A particle in a heptomino

· · A B
· · C ·
D E F ·
G · · ·

A to G are unit squares. Bound the lowest eigenvalue λ of the continuum −∇² in the lettered region, with ψ = 0 on its walls. Where is the coarse lower bound's slack?

Bounds are rounded outwards (lower ones down, upper ones up). Gaps come from the printed bounds.

Enlarging the region lowers λ, so the enclosing 4×4 box gives λ ≥ π²(1/16 + 1/16) ≥ 1.233. Rounding it into a disc of the same area 7 also lowers it (Faber–Krahn), so λ ≥ 2.4048²π/7 ≥ 2.595. Along a wall-to-wall chord of length ℓ, the kinetic energy is at least π²/ℓ² per unit probability. Summed over the axis-parallel chords through a point, 1/ℓ² is 1/9 + 1/9 = 2/9 in F; 1/9 + 1/4 = 13/36 in A and D; 1/9 + 1 = 10/9 in C and E; 1/4 + 1 = 5/4 in B and G. So λ ≥ 2π²/9 ≥ 2.193.

The inscribed 1×3 rectangle ACF gives λ ≤ 10π²/9 ≤ 10.97. A better trial state mixes the normalized ground states of four rectangles, each extended by zero: u₁ on ACF (1×3, level 10.97), u₂ on DEF (3×1, level 10.97), u₃ on AB (2×1, level 12.34) and u₄ on DG (1×2, level 12.34). Where they overlap, (∫uᵢuⱼ, ∫∇uᵢ·∇uⱼ) is (0.128, 0.282) for u₁u₂; (0.214, 0.767) for u₁u₃ and u₂u₄. These are rounded to the safe side, and ψ = 5u₁ + 5u₂ + 2u₃ + 2u₄ has ∫ψ² ≥ 72.96 and ∫|∇ψ|² ≤ 692, so λ ≤ 9.485.

Hersch's method gives each shared edge its own number p, and adds p∫ψ² over that edge to the energy on one side and −p∫ψ² on the other, which changes nothing in total. Each square then separates into intervals with these Robin coefficients at their ends (∞ at walls), and λ is at least the lowest square's level. The table gives each interval's two coefficients and its ground state, with rounded constants and coordinates measured within the square, and adds up the exact levels, each rounded down.

square | x ends: ground state | y ends: ground state | level ≥
A | (∞, 1.5): sin(2.17x) | (0.5, ∞): sin(1.84(1−y)) | 4.72 + 3.37 = 8.09
B | (−1.5, ∞): sinh(1.29(1−x)) | (∞, ∞): sin(πy) | −1.66 + 9.86 = 8.20
C | (∞, ∞): sin(πx) | (−1, −0.5): cosh(1.35(1−y) − 0.39) | 9.86 − 1.82 = 8.04
D | (∞, 0.5): sin(1.84x) | (1.5, ∞): sin(2.17(1−y)) | 3.37 + 4.72 = 8.09
E | (−0.5, −1): cosh(1.35x − 0.39) | (∞, ∞): sin(πy) | −1.82 + 9.86 = 8.04
F | (1, ∞): sin(2.03(1−x)) | (∞, 1): sin(2.03y) | 4.11 + 4.11 = 8.22
G | (∞, ∞): sin(πx) | (∞, −1.5): sinh(1.29y) | 9.86 − 1.66 = 8.20

Hence λ ≥ 8.04, set by C and E. Subdividing tightens this. Each row below uses the optimal p on its grid for the lower bound, and Rayleigh–Ritz with piecewise biquadratic functions for the upper one. Graded parts grow as 1:3:5:… from both ends.

parts per side | numbers p | functions | lower | upper | gap/upper | time
1 | 6 | 13 | 8.12 | 9.11 | 11% | 8 ms
2 equal | 40 | 81 | 8.34 | 8.95 | 6.8% | 10 ms
4 equal | 192 | 385 | 8.59 | 8.88 | 3.3% | 30 ms
8 equal | 832 | 1665 | 8.73 | 8.86 | 1.5% | 80 ms
8 graded | 832 | 1665 | 8.785 | 8.846 | 0.69% | 80 ms
16 graded | 3456 | 6913 | 8.826 | 8.844 | 0.20% | 0.4 s

The certificate's 8.04 closes 87% of the gap between Faber–Krahn's 2.595 and the upper bound 8.844.

With undivided squares, the best p makes all 7 levels equal, and their Lagrange multipliers act as probabilities. On the best trial state the 7 inequalities have a total slack of 8.844 − 8.12 ≈ 0.72. The shares, uncertified, are:

square | multiplier | trial probability | slack
F | 26.3% | 28.6% | 42.6%
C, E (each) | 21.2% | 20.3% | 8.0%
A, D (each) | 12.0% | 12.5% | 18.2%
B, G (each) | 3.6% | 2.9% | 2.5%
sum as rounded | 99.9% | 100.0% | 100.0%